The curvature of the energy in N for the spin-1 XXZ model on a graph of six sites and twelve bonds

The bonds ⟨ij⟩ are 1–2, 1–3, 1–4, 2–3, 2–4, 2–5, 2–6, 3–4, 3–5, 3–6, 4–5, 4–6. H = Σ J [Δ SᵢᶻSⱼᶻ − SᵢˣSⱼˣ − SᵢʸSⱼʸ], in the sector whose total Sᶻ is N below its maximum. With E(N) the lowest eigenvalue, is G = E(N + 1) + E(N − 1) − 2E(N) positive?
  (a) N = 2; J = 2; Δ = 0
  (b) N = 2; J = 6 on 2–3, 2–4, 3–4 and 4 elsewhere; Δ = 1

Bounds are rounded outwards (lower ones down, upper ones up). Percentages come from the rounded numbers as printed.

(a) Take N = 1. Label each site by its number m of steps down from Sᶻ = 1, and write each coefficient as ψ times the root of the product of the binomial coefficients C(2, m). No off-diagonal element is positive, so by Perron–Frobenius some ground state is nonnegative and has every symmetry. Up to the site permutations (1 5 6), (1 5), (2 3) and (2 4), the amplitudes (with their weights) are ψ₁ on 100000 (6), ψ₂ on 010000 (6). The weight w counts the configurations that share an amplitude, times that product. H is symmetric for the squared norm Σ wψ², and ⟨H⟩ = Σ wψ(Hψ)/Σ wψ². On the amplitudes, H acts as
  (Hψ)₁ = −6ψ₂
  (Hψ)₂ = −6ψ₁ − 4ψ₂
For any positive ψ, the lowest level is a weighted average of the entry-by-entry ratios Hψ/ψ, as the overlap of ψ with that nonnegative ground state shows. So the least ratio is a lower bound (Barta), while ⟨H⟩ is an upper bound. ψ = (13, 18) gives Hψ = (−108, −150), with ratios of about −8.31, −8.33. The least gives E(1) ≥ −25/3 ≥ −8.3334, and ⟨H⟩ = (−8424 − 16200)/(1014 + 1944) = −4104/493 ≤ −8.3245.

Take N = 2. The amplitudes (with their weights) are ψ₁ on 200000 (3), ψ₂ on 110000 (36), ψ₃ on 100010 (12), ψ₄ on 020000 (3), ψ₅ on 011000 (12). Now
  (Hψ)₁ = −12ψ₂
  (Hψ)₂ = −ψ₁ − 4ψ₂ − 4ψ₃ − ψ₄ − 4ψ₅
  (Hψ)₃ = −12ψ₂
  (Hψ)₄ = −12ψ₂ − 8ψ₅
  (Hψ)₅ = −12ψ₂ − 2ψ₄ − 4ψ₅
ψ = (20, 25, 20, 38, 34) gives Hψ = (−300, −374, −300, −572, −512), with ratios of about −15, −14.96, −15, −15.05, −15.06. The least gives E(2) ≥ −256/17 ≥ −15.0589, and ⟨H⟩ = (−18000 − 336600 − 72000 − 65208 − 208896)/(1200 + 22500 + 4800 + 4332 + 13872) ≤ −15.0030.

Take N = 3. The amplitudes (with their weights) are ψ₁ on 210000 (18), ψ₂ on 200010 (12), ψ₃ on 120000 (18), ψ₄ on 111000 (72), ψ₅ on 110010 (72), ψ₆ on 100011 (8), ψ₇ on 021000 (12), ψ₈ on 011100 (8). Now
  (Hψ)₁ = −4ψ₁ − 4ψ₂ − 2ψ₃ − 8ψ₄
  (Hψ)₂ = −6ψ₁ − 12ψ₅
  (Hψ)₃ = −2ψ₁ − 8ψ₄ − 8ψ₅ − 4ψ₇
  (Hψ)₄ = −2ψ₁ − 2ψ₃ − 4ψ₄ − 8ψ₅ − 2ψ₇ − 2ψ₈
  (Hψ)₅ = −2ψ₂ − 2ψ₃ − 8ψ₄ − 4ψ₅ − 2ψ₆
  (Hψ)₆ = −18ψ₅
  (Hψ)₇ = −6ψ₃ − 12ψ₄ − 4ψ₇ − 4ψ₈
  (Hψ)₈ = −18ψ₄ − 6ψ₇
ψ = (22, 20, 30, 27, 22, 20, 40, 36) gives Hψ = (−444, −396, −596, −540, −444, −396, −808, −726), with ratios of about −20.18, −19.8, −19.87, −20, −20.18, −19.8, −20.2, −20.17. The least gives E(3) ≥ −101/5 = −20.2, and ⟨H⟩ = (−175824 − 95040 − 321840 − 1049760 − 703296 − 63360 − 387840 − 209088)/(8712 + 4800 + 16200 + 52488 + 34848 + 3200 + 19200 + 10368) ≤ −20.0649.

Hence G ≥ −20.2 − 8.3334 − 2·(−15.003) = 1.4726 and G ≤ −20.0649 − 8.3245 − 2·(−15.0589) = 1.7284, a range of 16% of the uncertified numerical value 1.616. So G > 0, and at any chemical potential μ strictly between −6.6696 and −5.197, E − μN is lower at N = 2 than at 1 or 3.

(b) Take N = 1. Up to the site permutations (1 5 6), (1 5), (2 3) and (2 4), the amplitudes (with their weights) are ψ₁ on 100000 (6), ψ₂ on 010000 (6). Now
  (Hψ)₁ = 42ψ₁ − 12ψ₂
  (Hψ)₂ = −12ψ₁ + 18ψ₂
ψ = (5, 12) gives Hψ = (66, 156), with ratios 13.2, 13. The least gives E(1) ≥ 13, and ⟨H⟩ = (1980 + 11232)/(150 + 864) = 2202/169 ≤ 13.0296.

Take N = 2. The amplitudes (with their weights) are ψ₁ on 200000 (3), ψ₂ on 110000 (36), ψ₃ on 100010 (12), ψ₄ on 020000 (3), ψ₅ on 011000 (12). Now
  (Hψ)₁ = 30ψ₁ − 24ψ₂
  (Hψ)₂ = −2ψ₁ + 10ψ₂ − 8ψ₃ − 2ψ₄ − 8ψ₅
  (Hψ)₃ = −24ψ₂ + 30ψ₃
  (Hψ)₄ = −24ψ₂ + 6ψ₄ − 24ψ₅
  (Hψ)₅ = −24ψ₂ − 6ψ₄
ψ = (4, 8, 4, 25, 18) gives Hψ = (−72, −154, −72, −474, −342), with ratios −18, −19.25, −18, −18.96, −19. The least gives E(2) ≥ −77/4 = −19.25, and ⟨H⟩ = (−864 − 44352 − 3456 − 35550 − 73872)/(48 + 2304 + 192 + 1875 + 3888) ≤ −19.0314.

Take N = 3. The amplitudes (with their weights) are ψ₁ on 210000 (18), ψ₂ on 200010 (12), ψ₃ on 120000 (18), ψ₄ on 111000 (72), ψ₅ on 110010 (72), ψ₆ on 100011 (8), ψ₇ on 021000 (12), ψ₈ on 011100 (8). Now
  (Hψ)₁ = 2ψ₁ − 8ψ₂ − 4ψ₃ − 16ψ₄
  (Hψ)₂ = −12ψ₁ + 18ψ₂ − 24ψ₅
  (Hψ)₃ = −4ψ₁ + 2ψ₃ − 24ψ₄ − 16ψ₅ − 8ψ₇
  (Hψ)₄ = −4ψ₁ − 6ψ₃ − 4ψ₄ − 16ψ₅ − 4ψ₇ − 4ψ₈
  (Hψ)₅ = −4ψ₂ − 4ψ₃ − 16ψ₄ + 2ψ₅ − 4ψ₆
  (Hψ)₆ = −36ψ₅ + 18ψ₆
  (Hψ)₇ = −12ψ₃ − 24ψ₄ − 18ψ₇ − 12ψ₈
  (Hψ)₈ = −36ψ₄ − 18ψ₇
ψ = (5, 3, 12, 9, 5, 3, 24, 18) gives Hψ = (−206, −126, −484, −376, −206, −126, −1008, −756), with ratios of about −41.2, −42, −40.33, −41.78, −41.2, −42, −42, −42. The least gives E(3) ≥ −42, and ⟨H⟩ = (−18540 − 4536 − 104544 − 243648 − 74160 − 3024 − 290304 − 108864)/(450 + 108 + 2592 + 5832 + 1800 + 72 + 6912 + 2592) ≤ −41.6357.

Hence G ≥ −42 + 13 − 2·(−19.0314) = 9.0628 and G ≤ −41.6357 + 13.0296 − 2·(−19.25) = 9.8939, a range of 8.8% of the numerical value 9.450. So G > 0, and at any chemical potential μ strictly between −32.0314 and −22.9686, E − μN is lower at N = 2 than at 1 or 3.